Choosing moments to bound the energy of a seven-site cluster with 12 bonds in the attractive Hubbard model

The seven sites have one orbital each, and the 12 bonds are 1–2–3–4–5, 1–3, 1–4, 1–5, 1–7, 2–4, 2–6, 2–7 and 3–6. The Hamiltonian is H = −t Σ hᵢⱼ + U Σ nᵢ↑nᵢ↓, where hᵢⱼ = Σσ (c†ᵢσ cⱼσ + h.c.) hops along a bond. Here t = 1 and U = −4, so energies are in units of t.

E₀ is the lowest energy of this finite lattice model with six electrons. Which of 11 families of constraints raise a lower bound on it most cheaply?

Bounds are rounded outwards (lower ones down, upper ones up). Unless stated otherwise, gaps and percentages come from the printed numbers.

The one-electron levels are −3.804, −1, −0.508, 0.608, 1, 1.704 and 2, so six free electrons close a shell below a gap of 1.116, at a total of −10.62. With the interaction, the best determinant found gives E₀ ≤ −16.918, and a Lanczos vector of spin 0 over 1225 determinants gives E₀ ≤ −17.779. Their difference, 0.861, serves as the correlation energy.

A ground state makes the matrix ⟨A†B⟩ positive semidefinite for A, B in any list of operators, and has ⟨A†(Σnᵢ − 6)⟩ = 0, so the least ⟨H⟩ under these conditions is a lower bound. The first list has 1, cᵢσ, nᵢ, nᵢ↑nᵢ↓, cᵢ↑cᵢ↓, the spins Sᵢ and their adjoints. Averaging over spin rotations and the symmetry (1↔2, 3↔4, 5↔6) leaves 89 unknown moments, and the bound is −22.624, which up to rounding is the free value plus U for three pairs. No state has the optimal moments found. They make site 1 empty, single and double with probabilities p₀ = 0.648, p₁ = 0.000 and p₂ = 0.352, for which Cauchy–Schwarz limits √(⟨h₁₂⟩² + ⟨h₁₃⟩² + ⟨h₁₄⟩² + ⟨h₁₅⟩² + ⟨h₁₇⟩²) to √(8p₁)(√p₀ + √p₂) = 0.00, yet they have √(0.741² + 0.233² + 0.899² + 0.935² + 1.098²) = 1.87.

At site 3 the equations of motion are
  [c₃↑, H] = −c₁↑ − c₂↑ − c₄↑ − c₆↑ − 4n₃↓c₃↑,
  [n₃↓c₃↑, H] = −4n₃↓c₃↑ − (n₃↓c₁↑ − S⁻₃c₁↓ + c†₁↓c₃↑c₃↓) − (n₃↓c₂↑ − S⁻₃c₂↓ + c†₂↓c₃↑c₃↓) − (n₃↓c₄↑ − S⁻₃c₄↓ + c†₄↓c₃↑c₃↓) − (n₃↓c₆↑ − S⁻₃c₆↓ + c†₆↓c₃↑c₃↓).
They suggest some of these 11 candidates, each taken together with adjoints, spin-rotated images and i ↔ j:
- Hubbard operators: nᵢ↓cᵢ↑ on the 7 sites
- bond hops: c†ᵢσ cⱼσ′ on the 12 bonds
- bond pairs: cᵢσ cⱼσ′ on the 12 bonds
- spin-dressed electrons: Sᶻᵢcⱼ↑ + S⁻ᵢcⱼ↓ on the 12 bonds
- pair-dressed holes: c†ⱼ↓cᵢ↑cᵢ↓ on the 12 bonds
- assisted hops: Σσ (nᵢ,−σ − ½)c†ᵢσ cⱼσ on the 12 bonds
- spin-dressed Hubbard operators: Sᶻᵢ(nⱼ↓ − ½)cⱼ↑ + S⁻ᵢ(nⱼ↑ − ½)cⱼ↓ on the 12 bonds
- distant pair dressings: c†ₖ↓cᵢ↑cᵢ↓ on the 8 pairs i, k two bonds apart
- distant pairs: cᵢσ cₖσ′ on the 8 pairs i, k two bonds apart
- two-site density matrices: ρ ⪰ 0 on the 12 bonds
- three-site density matrices: ρ ⪰ 0 on the 21 connected triples

Each round tries every candidate left. The table gives the share of the remaining gap that it closes, and in brackets the moments that it adds. Of those that close at least 2% and a third of the round's largest share, the best per added moment is kept. A row ends when its family is kept. We stop after six rounds. Figures for sets whose bounds aren't printed use unrounded values.

candidate | round 1 | round 2 | round 3 | round 4 | round 5 | round 6
Hubbard operators | 88% (33)
bond hops | 85% (197) | 7% (185) | 18% (177)
bond pairs | 0% (115) | 0% (103) | 0.1% (83) | 8% (18) | 13% (18)
spin-dressed electrons | 60% (199) | 24% (219) | 24% (333) | 24% (290) | 34% (341) | 25% (341)
pair-dressed holes | 0% (175) | 17% (223) | 24% (369) | 37% (294)
assisted hops | 62% (431) | 2% (408) | 7% (408) | 27% (517) | 27% (475) | 20% (475)
spin-dressed Hubbard operators | 19% (227) | 18% (219) | 15% (355) | 14% (348) | 16% (483) | 11% (483)
distant pair dressings | 0% (96) | 15% (128)
distant pairs | 0% (60) | 0% (52) | 10% (33) | 3% (14) | 0.3% (12) | 18% (43)
two-site density matrices | 46% (19) | 3% (0) | 4% (0) | 6% (0) | 5% (0) | 1% (0)
three-site density matrices | 75% (753) | 29% (722) | 32% (694) | 38% (587) | 36% (499) | 28% (499)

round | added | moments | largest block | seconds for the kept set | E₀ ≥ | gap/correlation energy
1 | Hubbard operators | 122 | 8 | 0.06 | −18.348 | 66%
2 | distant pair dressings | 250 | 16 | 0.07 | −18.264 | 56%
3 | bond hops | 427 | 20 | 0.2 | −18.179 | 46%
4 | pair-dressed holes | 721 | 28 | 0.4 | −18.030 | 29%
5 | bond pairs | 739 | 28 | 0.7 | −17.997 | 25%
6 | distant pairs | 782 | 28 | 0.6 | −17.958 | 21%

The assisted hops work together with the bond hops: they raise the bound by 0.034 in round 3, but by 0.108 in round 4. Once the Hubbard operators are in, the gain from bond hops falls from 4.108 to 0.040. Leaving one family out of the final set multiplies its gap by 1.93 (Hubbard operators), 1.37 (distant pair dressings), 1.19 (bond hops), 1.78 (pair-dressed holes), 1.40 (bond pairs) and 1.22 (distant pairs).

Here are some uncertified moments of the optima found, beside the symmetry-averaged trial state's.

moment | round 1 | round 2 | round 6 | trial state
⟨n₁⟩ | 0.654 | 0.656 | 0.593 | 0.552
⟨n₃⟩ | 0.736 | 0.731 | 0.667 | 0.668
⟨n₅⟩ | 0.965 | 0.973 | 1.017 | 0.978
⟨n₇⟩ | 1.290 | 1.280 | 1.447 | 1.603
⟨n₁↑n₁↓⟩ | 0.205 | 0.206 | 0.167 | 0.139
⟨n₃↑n₃↓⟩ | 0.263 | 0.257 | 0.214 | 0.203
⟨n₅↑n₅↓⟩ | 0.401 | 0.402 | 0.417 | 0.385
⟨n₇↑n₇↓⟩ | 0.576 | 0.571 | 0.646 | 0.718
⟨h₁₂⟩ | 0.640 | 0.636 | 0.648 | 0.625
⟨h₁₃⟩ | 0.481 | 0.473 | 0.445 | 0.433
⟨h₁₄⟩ | 0.768 | 0.759 | 0.816 | 0.841
⟨h₁₅⟩ | 0.820 | 0.821 | 0.780 | 0.801
⟨h₁₇⟩ | 0.820 | 0.816 | 0.784 | 0.770
⟨h₃₄⟩ | 0.703 | 0.700 | 0.672 | 0.651
⟨h₃₆⟩ | 0.985 | 0.990 | 1.009 | 1.063

With the multipliers checked in interval arithmetic, the families kept give −17.958 ≤ E₀ ≤ −17.779. For other values of U, here is the bracket with the first list and Hubbard operators, and the share of it that one more family closes.

U | −8 | −2 | 1 | 2 | 4 | 8 | 16
E₀ ≤ | −27.480 | −13.790 | −9.369 | −8.328 | −6.824 | −5.292 | −4.188
E₀ ≥ | −28.346 | −14.023 | −9.462 | −8.655 | −7.653 | −6.571 | −5.547
bond hops | 6% | 9% | 24% | 24% | 22% | 22% | 18%
bond pairs | 0% | 0% | 0% | 0% | 0% | 2% | 3%
spin-dressed electrons | 16% | 34% | 65% | 66% | 64% | 62% | 63%
pair-dressed holes | 17% | 18% | 18% | 12% | 9% | 8% | 7%
assisted hops | 9% | 1% | 3% | 3% | 6% | 12% | 23%
spin-dressed Hubbard operators | 10% | 23% | 27% | 23% | 25% | 29% | 38%
distant pair dressings | 9% | 17% | 13% | 8% | 5% | 4% | 4%
distant pairs | 0% | 0% | 0% | 0% | 0% | 0% | 0%
two-site density matrices | 5% | 2% | 1% | 1% | 2% | 10% | 27%
three-site density matrices | 40% | 26% | 32% | 38% | 39% | 45% | 55%